Choosing N-representability conditions beyond P, Q and G: 8 electrons in 8 orbitals of adenine with its N1–H12 bond stretched to 1.65 Å

Adenine (C₅H₅N₅, SMILES Nc1ncnc2[nH]cnc12, with its heavy atoms numbered from the left), with its N1–H12 bond stretched from 1.00 to 1.65 Å. Bond lengths in Å: N5–C6 1.33; C6–N7 1.36; N9–C10 1.37; C2–C10, C6–C10 1.41. We keep 8 electrons in 8 localized RHF/6-31G orbitals, and freeze the other 62. Filled in the mean field: 1 = σ(C6–N7), 2 = σ(N9–C10), 3 = σ(C6–C10), 4 = π(C2–C10–C6). Empty: 5 = π*(N5–C6–C10), 6 = σ*(C6–N7), 7 = σ*(N9–C10), 8 = σ*(C6–C10).

H = Σ h_pq E_pq + ½ Σ (pq|rs)(E_pq E_rs − δ_qr E_ps), where E_pq = a_p†a_q + b_p†b_q, and a and b annihilate up and down electrons. Our bounds are for this finite model, defined by these rounded integrals, with h_pq = h_qp, (pq|rs) = (qp|rs) = (rs|pq) and all others zero. Repulsion integrals under 15 were replaced by their mean field. All energies are in millihartree.
h11 = −3734, h22 = −3825, h33 = −4145, h44 = −3086, h55 = −2748, h66 = −2586, h77 = −2687, h88 = −2946, h12 = −30, h13 = −162, h16 = −209, h17 = −21, h18 = −130, h23 = −143, h26 = 21, h27 = 293, h28 = 99, h36 = −74, h37 = 66, h38 = 89, h45 = −40, h67 = 68, h68 = −93, h78 = −68
(11|11) = 785, (11|22) = 266, (11|33) = 417, (11|44) = 298, (11|55) = 432, (11|66) = 707, (11|77) = 264, (11|88) = 420, (22|22) = 768, (22|33) = 411, (22|44) = 397, (22|55) = 318, (22|66) = 266, (22|77) = 705, (22|88) = 428, (33|33) = 744, (33|44) = 457, (33|55) = 464, (33|66) = 453, (33|77) = 434, (33|88) = 667, (44|44) = 413, (44|55) = 361, (44|66) = 311, (44|77) = 406, (44|88) = 448, (55|55) = 448, (55|66) = 457, (55|77) = 327, (55|88) = 466, (66|66) = 697, (66|77) = 267, (66|88) = 456, (77|77) = 700, (77|88) = 453, (88|88) = 653
(15|15) = 17, (16|16) = 170, (18|18) = 15, (24|24) = 23, (27|27) = 173, (28|28) = 17, (34|34) = 44, (35|35) = 22, (36|36) = 21, (37|37) = 19, (38|38) = 151, (45|45) = 75, (47|47) = 18, (48|48) = 21, (56|56) = 30, (58|58) = 30, (68|68) = 26, (78|78) = 26
(11|13) = 18, (11|16) = −50, (11|17) = 21, (11|27) = −17, (11|28) = −19, (11|36) = 37, (11|38) = 88, (11|45) = −77, (11|68) = 17, (11|78) = 20, (22|18) = 19, (22|23) = 16, (22|26) = −21, (22|27) = 41, (22|37) = −33, (22|38) = −90, (22|45) = 75, (22|68) = 22, (33|16) = 88, (33|18) = 30, (33|27) = −89, (33|28) = −30, (33|68) = 18, (33|78) = 15, (44|16) = 42, (44|18) = 16, (44|27) = −69, (44|38) = −43, (44|45) = 43, (55|16) = 61, (55|27) = −46, (55|28) = −15, (55|38) = 50, (55|45) = −44, (66|17) = 18, (66|27) = −22, (66|28) = −21, (66|36) = 26, (66|38) = 105, (66|45) = −85, (66|78) = 20, (77|16) = 17, (77|18) = 20, (77|26) = −18, (77|27) = 27, (77|37) = −25, (77|38) = −101, (77|45) = 79, (77|68) = 21, (88|16) = 91, (88|18) = 23, (88|27) = −95, (88|28) = −21
(15|56) = 16, (16|38) = 38, (16|45) = −27, (18|68) = 17, (24|47) = −16, (24|57) = −15, (27|38) = 38, (27|45) = −32, (28|78) = −18, (34|58) = −32, (35|48) = −17, (36|68) = 20, (37|78) = −18, (38|45) = −81

How cheaply can we bound the energy E of the lowest singlet to within 0.15? The variational 2-RDM (two-electron reduced density matrix) lower bound, or bootstrap, is a semidefinite program. Its unknowns are the one- and two-body moments (expectation values), and it minimizes ⟨H⟩ under conditions that the true state meets. The moments that it finds, the minimizer, need not be those of any state. They can be taken real, and averaged over spin rotations and the changes of orbitals' signs that leave H unchanged. We start with the sum rules ⟨N⟩ = 8, ⟨E_pq N⟩ = 8⟨E_pq⟩ and ⟨S²⟩ = 0, and with ⟨O†O⟩ ≥ 0 for every O that removes two electrons (the P condition), adds two (Q) or moves one (G). At each step we try further conditions, going on to larger ones, up to a limit, if none gains much. We shortlist them by their results, and from that list keep the cheapest that meets the target, or else the cheapest that gains at least half as much as the best.

For orbital 1, say, α1 = a1†a1, β1 = b1†b1, α1′ = 1 − α1, n1 = E11, m1 = 2 − n1, S1 is its spin, and z1, s1 and d1 project on zero, single and double occupation. A configuration lists the number of electrons in each orbital. The upper bound comes from a trial state, here the lowest singlet eigenvector, at −18077.872. Its main configurations, with their weights rounded down, are 22220000 97.1%, 22111001 0.56%, 20220020 0.53%, 02220200 0.49%, 22202000 0.45%, 22020002 0.34%. Numbers are computed in floating point unless they are called proved. Proved bounds are rounded outwards. Unproved energies and gains can be off by 1 in their last digit, as we round them so that they add up. Working uses the printed numbers, an expectation value given without working uses the unrounded moments, and a 0 may be a small number rounded.

Step 1. P, Q and G give −18081.100, which leaves a gap of 3.228. We show a few of the moments, rounded, in units of 10⁻⁴. We mostly pick ones that differ a lot from the trial state's, or that a test below depends on.
moment | meaning | trial state | minimizer
m1m4 | holes in σ(C6–N7) times holes in π(C2–C10–C6) | 7 | 85
m1n5 | holes in σ(C6–N7) times electrons in π*(N5–C6–C10) | 10 | 85
m1n6 | holes in σ(C6–N7) times electrons in σ*(C6–N7) | 213 | 234
m4n7 | holes in π(C2–C10–C6) times electrons in σ*(N9–C10) | 14 | 91
n5n7 | electrons in π*(N5–C6–C10) times electrons in σ*(N9–C10) | 11 | 80
E54² | a pair from π(C2–C10–C6) to π*(N5–C6–C10) | −1357 | −1455
E53E84 | electrons from σ(C6–C10) to π*(N5–C6–C10) and from π(C2–C10–C6) to σ*(C6–C10) | −302 | −230
Against the trial state, the minimizer changes the terms of H that move no electrons by +4.61. Among the others, it saves most on moving two electrons from σ(C6–C10) and π(C2–C10–C6) to π*(N5–C6–C10) and σ*(C6–C10) (−1.37), then a pair from π(C2–C10–C6) to π*(N5–C6–C10) (−0.73), then a pair from σ(C6–C10) to σ*(C6–N7) (−0.68).
With K = n5 + n6 + n7 + n8 electrons excited, ⟨K(K − 1)⟩/⟨K⟩ would be 1 for double excitations alone. It is 1.04 in the trial state and 1.98 in the minimizer, whose excitations come in larger bunches.

To find the numbered tests, we scan thousands of simple inequalities at the minimizer, and pick a few that it breaks, favouring short ones with a large estimated gain.

(1) An odd number of electrons in σ(C6–N7), π*(N5–C6–C10) and σ*(C6–N7) leaves a net spin. With Y = m1 − n5 − n6 + 1 and T = S1 + S5 + S6, Y + 2Tz is odd, so its square is at least 1, and averaging over rotations gives 3Y² + 4T² ≥ 3.
⟨Y²⟩ = ⟨1 + 3 m1 − n5 − n6 + 2 z1 + 2 d5 + 2 d6 − 2 m1n5 − 2 m1n6 + 2 n5n6⟩ = 10000 + 3(121) − 211 − 123 + 2(57) + 2(68) + 2(58) − 2(85) − 2(234) + 2(50) = 9857
⟨T²⟩ = ⟨¾ s1 + ¾ s5 + ¾ s6 + 2 S1·S5 + 2 S1·S6 + 2 S5·S6⟩ = ¾(6) + ¾(75) + ¾(7) + 2(−4) + 2(−4) + 2(3) = 56
⟨3Y² + 4T² − 3⟩ = 3(9857) + 4(56) − 30000 = −205, which is impossible. The trial state gives 12.3.

Erdahl's T1 condition is ⟨O†O + OO†⟩ ≥ 0 for any sum O of products of three annihilators. The three-body terms cancel. T2 is like T1, but for products of a creator followed by two annihilators. Braces limit O to some orbitals. Three sets in braces give the orbitals for each of O's three factors. Doublet or quartet limits O to that spin.
A condition's cost is its number of Lagrange multipliers: one for an equation or inequality, and r(r + 1)/2 for each spin block with r rows, which makes 6304 for P, Q and G. Its least eigenvalue is that of its matrix at the current minimizer, in the moments' units, with a row for each distinct product of operators. Its gain is the rise in the bound when we add it and solve again.
To search for good orbitals for a type of condition, we estimate the gains of many choices, solve with up to three of the most promising, and list the best. Other candidates may just take the orbitals of a numbered test. In all we solve with 11 conditions, and list 6.
condition | cost | least eigenvalue | gain
(1) alone | 1 | – | 0.146
quartet T2 on {2,3,7,8} | 300 | −11 | 0.408
T1 on {2,3,4,7,8} | 875 | −13 | 0.898
T2 on {1,3,4,5,8}†{3,4}{5,8} | 1030 | −14 | 0.448
T1 on {3,5,7}{2,4,7,8}{2,4,7,8} | 1110 | −19 | 1.032
quartet T2 on {1,3,4,5,8} | 1275 | −16 | 0.707
We keep T1 on {2,3,4,7,8}, and the gap falls to 2.330.

Step 2. The unit is now 10⁻⁵.
moment | meaning | trial state | minimizer
d7 | σ*(N9–C10) doubly occupied | 564 | 606
z3 | σ(C6–C10) empty | 383 | 470
m1m4 | holes in σ(C6–N7) times holes in π(C2–C10–C6) | 74 | 807
m1n6 | holes in σ(C6–N7) times electrons in σ*(C6–N7) | 2129 | 2365
E83E54 | electrons from σ(C6–C10) to σ*(C6–C10) and from π(C2–C10–C6) to π*(N5–C6–C10) | 14298 | 14902
⟨K(K − 1)⟩/⟨K⟩ is 1.80, against 1.04 in the trial state.

(2) This tests the amplitude for moving a pair from σ(C6–N7) to σ(C6–C10) with the T1 operators u = a1b1a6 and v = a3b3a6, writing (u,v) for ⟨u†v + vu†⟩.
(u,u) = ⟨α1β1α6 + α1′β1′α6′⟩ = ⟨½ n6 + z1 − ½ m1n6⟩ = ½(1231) + 584 − ½(2365) = 17
(v,v) = ⟨α3β3α6 + α3′β3′α6′⟩ = ⟨½ n6 + z3 − ½ m3n6⟩ = ½(1231) + 470 − ½(625) = 773
(u,v) = ⟨a3†b3†b1a1⟩ = ⟨½ E31²⟩ = ½(560) = 280
For O = 4u − v, (O,O) = 16(17) + 773 − 8(280) = −1195, which is impossible. The trial state gives 428.

(3) The spin of σ(N9–C10) can couple to σ*(N9–C10) only while that holds one electron, and S2·S7 is −¾ in a singlet and ¼ in a triplet. So S2·S7 ≥ −¾ s7.
⟨¾ s7 + S2·S7⟩ = ¾(118) + (−95) = −6.5, which is impossible. The trial state gives 3. Mixing in 6.5/9.5 ≈ 68% of the trial state would repair it, so alone it can close at most that much of the gap.

(4) W = S3·S8 − S3·S5 vanishes unless σ(C6–C10) has an unpaired electron. If only orbital 8 has one too, W ≥ −¾, and if only 5 has, W ≥ −¼. If both have, W is 0 in the quartet and ±½√3 in the doublets. So, rounding down, W ≥ −⅞ s3.
⟨⅞ s3 + S3·S8 − S3·S5⟩ = ⅞(638) + (−454) − 148 ≈ −44, which is impossible. The trial state gives 38. So alone it can close at most 44/82 ≈ 54% of the gap.

T2′ extends T2 by letting each of its two squares add its own single annihilators, on any of the same orbitals, to O. We can ask that a few orbitals have a positive reduced density matrix, with only the electron numbers and spins that the other orbitals can complete. Its higher moments are new unknowns, shared with any other condition on those orbitals. A density matrix has a row for each allowed state. Higher moments are chosen to make the least eigenvalue as large as possible, even where kept conditions share them.
We solve with 15 conditions, and list 10.
condition | cost | least eigenvalue | gain
(3) alone | 1 | – | 0.010
(4) alone | 1 | – | 0.016
T1 on {6}{1,3}{1,3} | 11 | −79 | 0.194
(3) for every choice of orbitals | 56 | – | 0.010
T2′ on {2,7} | 81 | −4.5 | 0.010
density matrix of {1,3,6} | 105 | −10 | 0.411
T1 on {6}{1,3,4,5}{1,3,5,8} | 331 | −104 | 0.469
(4) for every choice of orbitals | 336 | – | 0.017
T1 on {1,3,5,6,7} | 875 | −108 | 0.450
quartet T2 on {1,6,8}†{1,3,4,6,8}{3,4,5,6,8} | 1035 | −106 | 0.534
We keep the density matrix of {1,3,6}, and the gap falls to 1.919.

Step 3. The unit is now 10⁻⁴.
moment | meaning | trial state | minimizer
m1m4 | holes in σ(C6–N7) times holes in π(C2–C10–C6) | 7 | 94
m4n6 | holes in π(C2–C10–C6) times electrons in σ*(C6–N7) | 7 | 89
m4n7 | holes in π(C2–C10–C6) times electrons in σ*(N9–C10) | 14 | 76
E24E75 | electrons from π(C2–C10–C6) to σ(N9–C10) and from π*(N5–C6–C10) to σ*(N9–C10) | 3 | 21
E83E54 | electrons from σ(C6–C10) to σ*(C6–C10) and from π(C2–C10–C6) to π*(N5–C6–C10) | 1430 | 1478
⟨K(K − 1)⟩/⟨K⟩ is 1.74, against 1.04 in the trial state.

(5) This tests the amplitude for moving two electrons from σ(N9–C10) and π*(N5–C6–C10) to π(C2–C10–C6) and σ*(N9–C10) with the T1 operators u = b2a4a7, v = a4b4a5, w = a2b2a5 and x = a2b4a7.
(u,u) = ⟨β2α4α7 + β2′α4′α7′⟩ = ⟨½ n7 + ¼ m2m4 − ¼ m2n7 − ¼ m4n7 − ⅓ S2·S4 − ⅓ S2·S7 + ⅓ S4·S7⟩ = 8
(v,v) = ⟨α4β4α5 + α4′β4′α5′⟩ = ⟨½ n5 + z4 − ½ m4n5⟩ = 5
(w,w) = ⟨α2β2α5 + α2′β2′α5′⟩ = ⟨½ n5 + z2 − ½ m2n5⟩ = 126
(x,x) = ⟨α2β4α7 + α2′β4′α7′⟩ = ⟨½ n7 + ¼ m2m4 − ¼ m2n7 − ¼ m4n7 − ⅓ S2·S4 + ⅓ S2·S7 − ⅓ S4·S7⟩ = 1
(u,v) = ⟨−a7†b2†b4a5⟩ = ⟨−⅓ E24E75 − ⅙ E74E25⟩ = −10
(u,w) = ⟨−a4†a7†a5a2⟩ = ⟨−⅙ E42E75 + ⅙ E72E45⟩ = −38
(u,x) = ⟨−a2†b4†b2a4⟩ = ⟨⅔ S2·S4⟩ = −1
(v,w) = ⟨a4†b4†b2a2⟩ = ⟨½ E42²⟩ = 7
(v,x) = ⟨a2†a7†a5a4⟩ = ⟨⅙ E24E75 − ⅙ E74E25⟩ = 0
(w,x) = ⟨a7†b4†b2a5⟩ = ⟨⅓ E42E75 + ⅙ E72E45⟩ = 17
For O = 4u + 2v + w − x, (O,O) = 16(8) + 4(5) + 126 + 1 + 16(−10) + 8(−38) − 8(−1) + 4(7) − 4(0) − 2(17) = −187, which is impossible. The trial state gives 59. So alone it can close at most 187/246 ≈ 76% of the gap.

We solve with 18 conditions, and list 11.
condition | cost | least eigenvalue | gain
(5) alone | 1 | – | 0.042
density matrix of {1,4,6} | 105 | −1.5 | 0.125
T2 on {2,4,7,8}†{7}{2,4,5} | 378 | −14 | 0.103
T2′ on {3,5,8} | 606 | −4.1 | 0.058
density matrix of {3,4,5,8} | 945 | −0.25 | 0.355
density matrix of {2,4,5,7} | 945 | −0.39 | 0.150
quartet T2 on {1,6,8}†{1,3,4,6,8}{3,4,5,6,8} | 1035 | −8.8 | 0.272
T1 on {1,3,5}{1,3,4,5}{1,3,5,6,8} | 1264 | −13 | 0.353
quartet T2 on {1,3,4,5,8} | 1275 | −12 | 0.343
T1 on {1,3,4,5,6,8} | 2695 | −19 | 0.579
quartet T2 on {1,4,5,6,8}†{1,4,5,6,8}{3,4,5,6,8} | 2850 | −18 | 0.500
We keep the density matrix of {3,4,5,8}, and the gap falls to 1.564.

Step 4.
moment | meaning | trial state | minimizer
m1m4 | holes in σ(C6–N7) times holes in π(C2–C10–C6) | 7 | 71
m4n6 | holes in π(C2–C10–C6) times electrons in σ*(C6–N7) | 7 | 67
m4n7 | holes in π(C2–C10–C6) times electrons in σ*(N9–C10) | 14 | 76
E24E75 | electrons from π(C2–C10–C6) to σ(N9–C10) and from π*(N5–C6–C10) to σ*(N9–C10) | 3 | 27
E83E54 | electrons from σ(C6–C10) to σ*(C6–C10) and from π(C2–C10–C6) to π*(N5–C6–C10) | 1430 | 1482
Against the trial state, the minimizer changes the terms of H that move no electrons by +3.52. Among the others, it saves most on moving two electrons from σ(C6–C10) and π(C2–C10–C6) to π*(N5–C6–C10) and σ*(C6–C10) (−0.85), then a pair from π(C2–C10–C6) to π*(N5–C6–C10) (−0.35), then a pair from σ(C6–C10) to σ*(C6–C10) (−0.32).
⟨K(K − 1)⟩/⟨K⟩ is 1.60, against 1.04 in the trial state.

(6) This tests the amplitude for moving two electrons from π(C2–C10–C6) and π*(N5–C6–C10) to σ(N9–C10) and σ*(N9–C10) with the T1 operators u = b2a4a7, v = a4b4a5, w = a2b2a5 and x = b2a5a7.
(u,u) = ⟨β2α4α7 + β2′α4′α7′⟩ = ⟨½ n7 + ¼ m2m4 − ¼ m2n7 − ¼ m4n7 − ⅓ S2·S4 − ⅓ S2·S7 + ⅓ S4·S7⟩ = 7
(v,v) = ⟨α4β4α5 + α4′β4′α5′⟩ = ⟨½ n5 + z4 − ½ m4n5⟩ = 5
(w,w) = ⟨α2β2α5 + α2′β2′α5′⟩ = ⟨½ n5 + z2 − ½ m2n5⟩ = 125
(x,x) = ⟨β2α5α7 + β2′α5′α7′⟩ = ⟨½ m2 − ¼ m2n5 − ¼ m2n7 + ¼ n5n7 − ⅓ S2·S5 − ⅓ S2·S7 + ⅓ S5·S7⟩ = 8
(u,v) = ⟨−a7†b2†b4a5⟩ = ⟨−⅓ E24E75 − ⅙ E74E25⟩ = −13
(u,w) = ⟨−a4†a7†a5a2⟩ = ⟨−⅙ E42E75 + ⅙ E72E45⟩ = −37
(u,x) = ⟨−a5†a4β2′ + a5†a4α7⟩ = ⟨−⅓ E54m2 + ⅙ E54n7 + ⅙ E52E24 − ⅙ E74E57⟩ = −2
(v,w) = ⟨a4†b4†b2a2⟩ = ⟨½ E42²⟩ = 8
(v,x) = ⟨a7†b2†b4a4⟩ = ⟨½ E24E74⟩ = −2
(w,x) = ⟨−a7†a2β2′ + a7†a2α5⟩ = ⟨−½ E72m2 + ⅙ E72n5 − ⅙ E52E75⟩ = −2
For O = 5u + 3v + w + x, (O,O) = 25(7) + 9(5) + 125 + 8 + 30(−13) + 10(−37) + 10(−2) + 6(8) + 6(−2) + 2(−2) = −395, which is impossible. The trial state gives 86.

We solve with 10 conditions, and list 9.
condition | cost | least eigenvalue | gain
(6) with any coefficients | 10 | −11 | 0.073
quartet T2 on {2,4,6,7}†{2,5,7}{4,5,7} | 300 | −17 | 0.153
density matrix of {2,4,5,7} | 945 | −0.51 | 0.183
density matrix of {1,3,5,6} | 945 | −0.15 | 0.200
density matrices of {1,3,5,6} and {2,4,5,7} | 1890 | −0.51 | 0.384
T2 on {2,3,4,5,6,7}†{7}{1,2,4,5,6,7} | 2676 | −18 | 0.183
T1 on {1,3,4,5,6,8} | 2695 | −12 | 0.336
T2 on {2,3,4,6,7}†{2,4,5}{4,5,7} | 2950 | −20 | 0.174
T1 on {2,3,4,5,6,7,8} | 6958 | −19 | 0.497
We keep the density matrices of {1,3,5,6} and {2,4,5,7}, and the gap falls to 1.180.

Step 5. The unit is now 10⁻⁵.
moment | meaning | trial state | minimizer
m1m4 | holes in σ(C6–N7) times holes in π(C2–C10–C6) | 74 | 440
m1n7 | holes in σ(C6–N7) times electrons in σ*(N9–C10) | 17 | 326
n6n7 | electrons in σ*(C6–N7) times electrons in σ*(N9–C10) | 16 | 365
E76 | an electron from σ*(C6–N7) to σ*(N9–C10) | −67 | −166
E83E54 | electrons from σ(C6–C10) to σ*(C6–C10) and from π(C2–C10–C6) to π*(N5–C6–C10) | 14298 | 14706
⟨K(K − 1)⟩/⟨K⟩ is 1.32, against 1.04 in the trial state.

(7) An odd number of electrons in σ(C6–N7), σ(N9–C10) and σ*(N9–C10) leaves a net spin. With Y = m1 + m2 − n7 − 1 and T = S1 + S2 + S7, Y + 2Tz is odd, so 3Y² + 4T² ≥ 3.
⟨Y²⟩ = ⟨1 − m1 − m2 + 3 n7 + 2 z1 + 2 z2 + 2 d7 + 2 m1m2 − 2 m1n7 − 2 m2n7⟩ = 100000 − 1199 − 1297 + 3(1325) + 2(530) + 2(565) + 2(590) + 2(133) − 2(326) − 2(2406) = 99651
⟨T²⟩ = ⟨¾ s1 + ¾ s2 + ¾ s7 + 2 S1·S2 + 2 S1·S7 + 2 S2·S7⟩ = ¾(139) + ¾(166) + ¾(146) + 2(−17) + 2(9) + 2(−100) ≈ 122
⟨3Y² + 4T² − 3⟩ = 3(99651) + 4(122) − 300000 = −559, which is impossible. The trial state gives 351. So alone it can close at most 559/910 ≈ 61% of the gap.

(8) This tests the amplitude for moving an electron from σ*(C6–N7) to σ*(N9–C10) with the T1 operators u = a1a2a6 and v = a1a2a7.
(u,u) = ⟨α1α2α6 + α1′α2′α6′⟩ = ⟨½ n6 + ¼ m1m2 − ¼ m1n6 − ¼ m2n6 + ⅓ S1·S2 + ⅓ S1·S6 + ⅓ S2·S6⟩ = ½(1186) + ¼(133) − ¼(2197) − ¼(221) + ⅓(−17) + ⅓(−78) + ⅓(13) ≈ −5.6, which is already impossible
(v,v) = ⟨α1α2α7 + α1′α2′α7′⟩ = ⟨½ n7 + ¼ m1m2 − ¼ m1n7 − ¼ m2n7 + ⅓ S1·S2 + ⅓ S1·S7 + ⅓ S2·S7⟩ = ½(1325) + ¼(133) − ¼(326) − ¼(2406) + ⅓(−17) + ⅓(9) + ⅓(−100) = −23.25, which is already impossible
(u,v) = ⟨a7†a6 − a7†a6α1′ − a7†a6α2′⟩ = ⟨½ E76 − ⅙ E76m1 − ⅙ E76m2 − ⅙ E71E16 − ⅙ E72E26⟩ = ½(−166) − ⅙(−77) − ⅙(−74) − ⅙(−45) − ⅙(−51) ≈ −42
For O = u + v, (O,O) = −5.6 + (−23.25) + 2(−42) ≈ −113, which is impossible. The trial state gives 21.1.

We solve with 12 conditions, and list 9.
condition | cost | least eigenvalue | gain
(7) alone | 1 | – | 0.003
T1 on {1}{2}{6,7} | 13 | −57 | 0.028
(7) for every choice of orbitals | 56 | – | 0.003
T1 on {1,2,3,6,7} | 875 | −64 | 0.072
T2 on {1,3,6,8}†{3,6,8}{1,3,6,8} | 2130 | −68 | 0.053
T2′ on {1,3,6,8} | 2928 | −85 | 0.063
T2′ on {2,3,5,7,8} | 10455 | −50 | 0.111
all of T1 | 15792 | −96 | 0.522
T2′ on {1,3,4,5,6,8}†{1,3,4,6}{1,5,6,8} | 19371 | −142 | 0.205
We keep all of T1, and the gap falls to 0.658.

Step 6. The unit is now 10⁻⁴.
moment | meaning | trial state | minimizer
m1m2 | holes in σ(C6–N7) times holes in σ(N9–C10) | 1 | 15
m1n7 | holes in σ(C6–N7) times electrons in σ*(N9–C10) | 2 | 18
n6n7 | electrons in σ*(C6–N7) times electrons in σ*(N9–C10) | 2 | 17
E83² | a pair from σ(C6–C10) to σ*(C6–C10) | −1185 | −1200
E83E54 | electrons from σ(C6–C10) to σ*(C6–C10) and from π(C2–C10–C6) to π*(N5–C6–C10) | 1430 | 1456

We solve with 8 conditions, and list 6.
condition | cost | least eigenvalue | gain
density matrix of {2,3,7,8} | 945 | −0.02 | 0.052
T1 on {1,2,3,4,5,6} | 2695 | 0.10 | 0.000
T2′ on {2,3,5,7,8} | 10455 | −1.0 | 0.029
T2′ on {1,3,4,5,6,8}†{1,3,4,6}{1,5,6,8} | 19371 | −1.6 | 0.028
quartet T2 | 25200 | −1.0 | 0.099
T2′ on {1,2,3,4,5,8} | 30201 | −1.4 | 0.070
We keep the density matrix of {2,3,7,8}, and the gap falls to 0.606.

Step 7.
moment | meaning | trial state | minimizer
m1m2 | holes in σ(C6–N7) times holes in σ(N9–C10) | 1 | 18
m1n7 | holes in σ(C6–N7) times electrons in σ*(N9–C10) | 2 | 20
n6n7 | electrons in σ*(C6–N7) times electrons in σ*(N9–C10) | 2 | 20
E83² | a pair from σ(C6–C10) to σ*(C6–C10) | −1185 | −1200
E83E54 | electrons from σ(C6–C10) to σ*(C6–C10) and from π(C2–C10–C6) to π*(N5–C6–C10) | 1430 | 1457
Against the trial state, the minimizer changes the terms of H that move no electrons by +1.54. Among the others, it saves most on moving two electrons from σ(C6–C10) and π(C2–C10–C6) to π*(N5–C6–C10) and σ*(C6–C10) (−0.42), then a pair from σ(C6–C10) to σ*(C6–C10) (−0.23), then a pair from π(C2–C10–C6) to π*(N5–C6–C10) (−0.21).

condition | cost | least eigenvalue | gain
quartet T2 on {1,2,3,4,5,7,8} | 10878 | −0.71 | 0.043
quartet T2 | 25200 | −0.91 | 0.062
T2 on {1,2,3,4,5,6,7,8}†{1,3,4,5,6,8}{1,3,4,5,6,8} | 48876 | −1.4 | 0.061
We keep quartet T2 on {1,2,3,4,5,7,8}, and the gap falls to 0.563.

In one more step we solve with 3 conditions, but the one that we would keep narrows the gap by only 2%. We stop without it.

These seven additions cost 31430, and fall short of the target. Leaving out each addition in turn would lose 0.000, 0.000, 0.039, 0.008, 0.215, 0.019 and 0.043. For comparison, P, Q and G would leave 0.720 with all of T1 at a cost of 15792, or 0.087 with all of T2′ at a cost of 164856.

For the conditions that we kept, the Lagrange multipliers write H as a constant plus terms with nonnegative expectation values (a sum-of-squares certificate, too long to print). Rounding them and the trial state, checking in exact arithmetic and rounding the result outwards proves −18078.436 ≤ E ≤ −18077.872.
Evaluating the certificate in the trial state shows where the remaining gap is, rounded so as to add up: 0.032 in P, 0.019 in Q, 0.319 in G, 0.020 in the density matrix of {3,4,5,8}, 0.012 in the density matrices of {1,3,5,6} and {2,4,5,7}, 0.105 in all of T1, 0.013 in the density matrix of {2,3,7,8} and 0.043 in quartet T2 on {1,2,3,4,5,7,8}. The other conditions have under 0.001 each.